Thermal correlation of the spin-½ Heisenberg antiferromagnet on the star (3.12.12) lattice at T = 10

The infinite star (3.12.12) lattice has sites A to F in each cell (x,y). The bonds are A–B, A–C, A–F(0,−1), B–C, B–E(−1,0), C–D, D–E, D–F, E–F and their translates, where a bare letter means cell 0. Each site has Pauli matrices σ = (X, Y, Z), and H is the sum of σᵢ·σⱼ over bonds. Bound ⟨Z₁Z₂⟩, where spin 1 is on A and spin 2 is on B, in any equilibrium state at temperature T = 10 that has all of H's symmetries.

Bounds are rounded outwards (lower ones down, upper ones up), unless marked "about". Gaps come from the printed numbers.

In equilibrium no local operator a can lower the free energy, which gives the energy–entropy balance ⟨a†[H,a]⟩/T ≥ ⟨a†a⟩ ln(⟨a†a⟩/⟨aa†⟩). The right side is convex, and so at least its tangent (1 + t)⟨a†a⟩ − c⟨aa†⟩ whenever c ≥ eᵗ.

Number the nearby sites 3 = C, 4 = F(0,−1), 5 = E(−1,0). Then [H, Z₁] = −2iY₁X₂ + 2iX₁Y₂ − 2iY₁X₃ + 2iX₁Y₃ − 2iY₁X₄ + 2iX₁Y₄, and so on. Symmetry, with complex conjugation, reduces the averages needed below to m₁ = ⟨Z₁Z₂⟩, m₂ = ⟨Z₁Z₄⟩ and m₃ = ⟨Z₂Z₄⟩. Each inequality is scaled to whole numbers.

For a lower bound:
a = X₂ − X₁ − iY₁Z₂ + iZ₁Y₂ has ⟨a†a⟩ = 4 − 12m₁, ⟨aa†⟩ = 4 + 4m₁ and ⟨a†[H,a]⟩ = 16 − 48m₁ − 24m₂ + 24m₃, and with t = 1, c = 11/4 gives 23 + 151m₁ − 12m₂ + 12m₃ ≥ 0.
The positive operator (1 − X₂X₄)(1 + X₁X₄) gives 1 − m₁ + m₂ − m₃ ≥ 0.
Added with weights 1, 10, these make 33 + 141m₁ − 2m₂ + 2m₃ ≥ 0. As no m exceeds 1 in size, m₁ ≥ −37/141, about −0.262.

For an upper bound:
a = X₂ − X₁ + iY₁Z₂ − iZ₁Y₂ has ⟨a†a⟩ = 4 + 4m₁, ⟨aa†⟩ = 4 − 12m₁ and ⟨a†[H,a]⟩ = −16 − 48m₁ − 24m₂ − 8m₃, and with t = 1/8, c = 17/15 gives −47 − 687m₁ − 72m₂ − 24m₃ ≥ 0.
The positive operator (1 + X₂X₄)(1 + X₁X₄) gives 1 + m₁ + m₂ + m₃ ≥ 0.
Added with weights 1, 16, these make −31 − 671m₁ − 56m₂ − 8m₃ ≥ 0. As no m exceeds 1 in size, m₁ ≤ 3/61, about 0.049.

Imposing this for every a on k connected sites, at 12 equally spaced t up to ±0.6875, with stationarity and positive density matrices on k + 1 sites, is a semidefinite program. Gaps are relative to the size of a 14-site cluster's uncertified −0.096.
k | shapes of k sites | unknown averages | m₁ ≥ | m₁ ≤ | gap | time
1 | 1 | 2 | −1.000 | 0.334 | 1390% | 0.07 s
2 | 2 | 3 | −0.175 | −0.067 | 113% | 0.1 s
3 | 2 | 21 | −0.120 | −0.073 | 49% | 0.6 s

At k = 3, the range is [−0.334, 0.334] without the balance inequalities, [−0.251, −0.072] with only the negative t, [−0.120, −0.063] with only the positive t, and [−0.121, −0.072] with four t up to ±0.5625. Leaving out stationarity changes neither end by as much as 0.001. At other temperatures, with the t spaced to suit, it is [−0.027, −0.023] at T = 40, [−0.056, −0.043] at T = 20, [−0.240, −0.098] at T = 5 and [−0.333, −0.089] at T = 5/2.